Nucleation of superconductivity in a film in a stepped magnetic field

The linearized Ginzburg–Landau operator H = −∂²/∂x² + (−i∂/∂y − A(x))² acts in the continuum strip, with ∂ψ/∂x = 0 at x = 0 and ψ = 0 at x = 3. The field B = A′ is 1 for 0 < x < 1.5 and 0 for 1.5 < x < 3, and A(0) = 0. Enclose E, the bottom of the spectrum.

Bounds are rounded outwards (lower ones down, upper ones up), and the least values of G and the parabolas' minima are rounded down. Gaps come from the printed numbers.

Here A = x and 1.5 in turn. For ψ = e^(iky)f(x), the potential for f is (A − k)², with lowest level E(k).

From above, take f = 12 − x − x² on 0 < x < 3.
x | ∫f² | ∫f′² | ∫Af² | ∫A²f²
0 to 1.5 | 6687/40 | 21/2 | 70929/640 | 461133/4480
1.5 to 3 | 1557/40 | 93/2 | 4671/80 | 14013/160
The best k is ⟨A⟩ ≈ 0.82103, with energy 0.2766 + 0.9244 − 0.6741, so E ≤ 0.527.

At k = 0.8, for any continuous F, expanding ∫(f′ + Ff)² ≥ 0 bounds E(k) by the least of G = F′ − F² + (A − 0.8)².
x | F | G | least
0 to 0.25 | 0.08x | 0.72 − 1.6x + 0.9936x² | 0.382
0.25 to 0.5 | −0.05 + 0.28x | 0.9175 − 1.572x + 0.9216x² | 0.361
0.5 to 0.75 | −0.11 + 0.4x | 1.0279 − 1.512x + 0.84x² | 0.366
0.75 to 1 | −0.14 + 0.44x | 1.0604 − 1.4768x + 0.8064x² | 0.384
1 to 1.25 | −0.1 + 0.4x | 1.03 − 1.52x + 0.84x² | 0.350
1.25 to 1.5 | 0.32x | 0.96 − 1.6x + 0.8976x² | 0.362
1.5 to 1.75 | 0.24 + 0.16x | 0.5924 − 0.0768x − 0.0256x² | 0.379
1.75 to 2 | 0.17 + 0.2x | 0.6611 − 0.068x − 0.04x² | 0.365
2 to 2.25 | 0.01 + 0.28x | 0.7699 − 0.0056x − 0.0784x² | 0.360
2.25 to 2.5 | −0.35 + 0.44x | 0.8075 + 0.308x − 0.1936x² | 0.367
2.5 to 2.75 | −1.15 + 0.76x | −0.0725 + 1.748x − 0.5776x² | 0.366
2.75 to 3 | −4.01 + 1.8x | −13.7901 + 14.436x − 3.24x² | 0.357
The boundary term has the right sign, as F(0) = 0 ≥ 0, so E(0.8) ≥ 0.350, against an uncertified estimate of 0.514.

A ranges from 0 to 1.5, and beyond those k the potential only rises. In between, E(k) − k² is a minimum of functions linear in k, so it's concave and lies above its chords. Fine step potentials bound E(k) at each node:
k | E(k) ≥ | parabola below E back to the last node (rounded) | its minimum
0 | 0.961 | – | –
0.6 | 0.539 | k² − 1.3033k + 0.9610 | 0.539 at 0.6
0.8 | 0.514 | k² − 1.5250k + 1.0940 | 0.512 at 0.76
0.9 | 0.521 | k² − 1.6300k + 1.1780 | 0.513 at 0.82
1.5 | 0.823 | k² − 1.8967k + 1.4180 | 0.518 at 0.95
The weakest stretch, 0.6 to 0.8, gives E ≥ 0.512.

Finite elements at k = 0.796 give E ≤ 0.514493. Adding nodes where the bound is weakest, with each E(k) bounded to five places:
nodes | weakest k | lower | gap/max abs(B) | seconds
2 | 0.80 | 0.32 | 0.19 | 0.07
4 | 0.68 | 0.499 | 0.015 | 0.1
7 | 0.79 | 0.51436 | 1.3e-4 | 0.2
8 | 0.80 | 0.514439 | 5.4e-5 | 0.2
With 8 nodes, the parabolas stay above the unrounded upper bound outside [0.76, 0.82], so any minimizing k lies there.

At k = 0.796, ⟨x⟩ ≈ 0.85, ⟨(A − k)²⟩ ≈ 0.235 and E″ ≈ 1.3, and the regions hold 0.8442 and 0.1558 of the state (uncertified).